Weighted clusters for the spin-1/2 Heisenberg model in a field on a bond-depleted kagome lattice, J = (0.6, 0.5, 1, 0.5), h = 0.3

Spins 1/2 sit on an infinite kagome lattice with 2/9 of its bonds removed. Its 2D cell has nine sites (A1, A2, B1, B2, C, D1 to D4), and B2(1,0) is B2 shifted by (1,0) cells. Each cell's 14 bonds form four symmetry classes:
class 1, J₁ = 0.6: A1–B1, A1–B2, A2–B1, A2–B2(1,0) (making chains)
class 2, J₂ = 0.5: A1–D1, A1–D2, A2–D3(−1,1), A2–D4(0,1) (making three-site paths)
class 3, J₃ = 1: C–D1(1,0), C–D2, C–D3, C–D4 (making four-arm stars)
class 4, J₄ = 0.5: B1–B2, B1–B2(1,0) (making chains)
H = Σ J Sᵢ·Sⱼ − h Σ Sᶻᵢ counts each bond once, with h = 0.3 and ħ = 1. Bound the ground-state energy per site, e.

Bounds are rounded outwards (lower ones down, upper ones up), and the levels in the term-by-term sum down. Unless stated otherwise, gaps and percentages come from the printed numbers.

Let c₁, c₂, c₃, c₄ be the means of ⟨S·S⟩ over each class and m(A), m(B), m(C), m(D) those of ⟨Sᶻ⟩ over each letter's sites. Then e = (4/15)c₁ + (2/9)c₂ + (4/9)c₃ + (1/9)c₄ − (1/15)m(A) − (1/15)m(B) − (1/30)m(C) − (2/15)m(D). Let each bond take the field (3/22)|J| from an A site, (3/22)|J| from a B site, 0.075 |J| from a C site and 0.2 |J| from a D site. One bond splits by its total Sᶻ, with levels −0.45, 0.15, 3/44, 51/220 in class 1; −0.125 ± √(0.25² + (7/440)²), 9/220, 23/110 in class 2; −0.25 ± √(0.5² + 0.0625²), 0.1125, 0.3875 in class 3; −0.375, 0.125, 5/88, 17/88 in class 4. Term by term, e ≥ −(4/9) × 0.45 − (4/9) × 0.3756 − (4/9) × 0.7539 − (2/9) × 0.375 > −0.7854.

Any state bounds e from above. These repeat a unit along the given cell vectors, perhaps with commuting or disjoint gates on top, so that interval arithmetic can evaluate them on the infinite lattice.
optimized unit | repeated by | e ≤
nine unentangled spins | (1,0) (0,1) | −0.2561
nine spins with 14 commuting gates exp(−iθSᶻSᶻ), one a bond, in local axes | (1,0) (0,1) | −0.3515
one 16-site and one 11-site cluster | (2,−1) (1,1) | −0.3453
one 16-site and one 11-site cluster joined by six 4-site gates | (3,0) (1,−1) | −0.3608

For Anderson's cluster bound, spread one cell's total couplings, 2.4 for c₁, 2 for c₂, 4 for c₃, 1 for c₄, −0.6 for m(A), −0.6 for m(B), −0.3 for m(C) and −1.2 for m(D), over the matching terms in a cluster, to make an operator W. Averaged over its symmetry copies, ⟨W⟩ = 9e in the ground state, so e ≥ λ/9 for its lowest eigenvalue λ. The weights can be tuned, and other terms added with weights that cancel over equivalent places, since neither changes that average. These are five of 38 clusters tried with tuned weights, each the best trade-off of bound and simplicity in its size range, except IV, picked as a weaker contrast:
I, D1 with its two neighbours and four further sites: D1, A1, C(−1,0), B2, B1, D2(−1,0), D3(−1,0)
II, D1 with its two neighbours and six further sites: D1, A1, C(−1,0), B2, B1, D2(−1,0), D2, D3(−1,0), D4(−1,0)
III, D1 with its two neighbours and nine further sites: D1, A1, C(−1,0), B2, B1, D2(−1,0), D2, D3(−1,0), D4(−1,0), B1(−1,0), A2(−1,0), C
IV, an octagon with four of its eight neighbours: A1, D1, C(−1,0), D3(−1,0), A2(0,−1), D4, C, D2, B1, B2, B1(0,−1), B2(1,−1)
V, a 7-site ring with its seven neighbours: A1, B1, B2(1,0), A1(1,0), D1(1,0), C, D2, A2, B2, B1(1,0), D1, D2(1,0), D3, D4

The table has certified lower bounds on e, with the number of free weights in brackets. The gap is from a row's best bound to the best trial state's energy, relative to that energy's magnitude, 0.3608.
cluster | sites | bonds by class | equal weights | tuned weights | added pair terms | added three-site terms | gap | seconds
I | 7 | 2+1+3+1 | −0.4335 | −0.3971 (6) | −0.3967 (12) | −0.3967 (16) | 10% | 0.3
II | 9 | 2+2+4+1 | −0.3876 | −0.3721 (10) | −0.3704 (30) | −0.3702 (75) | 2.6% | 2
III | 12 | 4+2+5+2 | −0.4074 | −0.3698 (17) | −0.3660 (73) | not run | 1.4% | 10
IV | 12 | 4+4+4+2 | −0.4089 | none free | none free | none free | 13% | 0.5
V | 14 | 6+4+4+3 | −0.3876 | −0.3675 (9) | −0.3655 (27) | not run | 1.3% | 19
On V, tuned weights close 75% of the gap from −0.3876 and added pair terms 7.5%. The 9 sites of II beat the 12 of IV by 0.0387.

Number the sites of V from 1 to 14. Each row's terms share its weight evenly.
for | terms | equal weight | mean in a ground state of that W | tuned weight
c₁ | 1–2, 3–4 | 0.8 | 0.007 | 1.12
c₁ | 1–9, 4–10 | 0.8 | −0.131 | 0.89
c₁ | 2–8, 3–8 | 0.8 | −0.381 | 0.39
c₂ | 1–7, 4–5 | 1 | −0.347 | 1.48
c₂ | 1–11, 4–12 | 1 | −0.574 | 0.52
c₃ | 5–6, 6–7 | 2 | −0.340 | 2.5
c₃ | 6–13, 6–14 | 2 | −0.392 | 1.5
c₄ | 2–3 | 1/3 | 0.067 | 0.35
c₄ | 2–9, 3–10 | 2/3 | −0.542 | 0.65
m(A) | 1, 4 | −0.4 | −0.211 | −0.45
m(A) | 8 | −0.2 | 0.226 | −0.15
m(B) | 2, 3 | −0.3 | −0.118 | −0.58
m(B) | 9, 10 | −0.3 | 0.242 | −0.02
m(C) | 6 | −0.3 | −0.269 | −0.3
m(D) | 5, 7 | −0.4 | 0.381 | −1.44
m(D) | 11, 12 | −0.4 | 0.300 | 0.04
m(D) | 13, 14 | −0.4 | 0.428 | 0.2
Equal weights let c₁ be −0.381 on 2–8 but 0.007 on the equivalent 1–2. Tuning gives these two terms the weights 0.20 and 0.56, and both means become −0.377 in a mixture of the tuned W's lowest states. For total Sᶻ = 0, 1, 2, 3, 4, W's lowest levels are −3.2798, −3.3001, −3.3082, −3.3071, −3.2493, and no other sector goes below the least of them. With these rounded weights, interval Cholesky factorization proves W ≥ −3.3082, so e ≥ −0.3676. The table's −0.3675 comes from a separate certificate, with the weights tuned to seven decimals.

That optimum still tells apart operators that the lattice makes equivalent. Added terms equalize the sets (a), (b) and (c) in turn, each the best of up to four tried, using three of the 18 further free weights.
set | added terms | mean just before its turn | weight
(a) | SˣSˣ + SʸSʸ on 5–7 | 0.060 | −0.328
(a) | SˣSˣ + SʸSʸ on 13–14 | 0.085 | 0.328
(b) | Sᶻ₅Sᶻ₇ | 0.160 | −0.293
(b) | Sᶻ₁₃Sᶻ₁₄ | 0.184 | 0.293
(c) | SˣSˣ + SʸSʸ on 2–7, 3–5 | 0.052 | −0.149
(c) | SˣSˣ + SʸSʸ on 9–11, 10–12 | 0.078 | 0.149
The 17 earlier weights are now 1.073, 0.865, 0.462, 1.506, 0.494, 2.459, 1.541, 0.387, 0.613, −0.452, −0.148, −0.618, 0.018, −0.3, −1.529, 0.104, 0.225. With this rounding, W ≥ −3.2970, so e ≥ −0.3664, a gain of 0.0012. With unrounded weights, the three steps bring 51%, 30% and 20% of the gain (101% in all, owing to rounding). The table's −0.3655 comes from a separate certificate, with all 27 free weights tuned to seven decimals.

The best lower bound is the table's entry for V with added pair terms, whose certificate isn't printed. So −0.3655 ≤ e ≤ −0.3608, which is 0.1047 to 0.1094 below the unentangled state's −0.2561.
uncertified mean | optimum of cluster V | best trial state | difference × coefficient in e
c₁ | −0.3849 | −0.3882 | −0.0009
c₂ | −0.3073 | −0.2974 | 0.0022
c₃ | −0.3663 | −0.3644 | 0.0008
c₄ | 0.1604 | 0.1865 | 0.0029
m(A) | −0.2750 | −0.3260 | 0.0034
m(B) | 0.3480 | 0.3751 | −0.0018
m(C) | −0.2879 | −0.3165 | 0.0010
m(D) | 0.4072 | 0.4296 | −0.0030
The last column adds up to 0.0046, which differs from cluster V's gap of 0.0047 owing to rounding.

Retuning cluster III, without added terms, at other values of h gives these bounds, beside some of its uncertified means:
h | e ≥ | m(A) | m(B) | m(C) | m(D)
0.1 | −0.3449 | −0.20 | 0.12 | −0.20 | 0.29
0.5 | −0.4027 | −0.25 | 0.35 | −0.27 | 0.40
0.7 | −0.4367 | −0.23 | 0.35 | −0.27 | 0.40
1.1 | −0.5158 | 0.05 | 0.29 | −0.25 | 0.41
Used as a trial state at another h, the original ground state has energy e + (−(2/9)m(A) − (2/9)m(B) − (1/9)m(C) − (4/9)m(D))(h − 0.3), which can't be below that row's bound. Since e ≤ −0.3608, h = 0.7 gives (2/9)m(A) + (2/9)m(B) + (1/9)m(C) + (4/9)m(D) ≤ (−0.4367 + 0.3608)/(−0.4) ≤ 0.190 and h = 0.1 gives (2/9)m(A) + (2/9)m(B) + (1/9)m(C) + (4/9)m(D) ≥ (−0.3449 + 0.3608)/0.2 ≥ 0.079.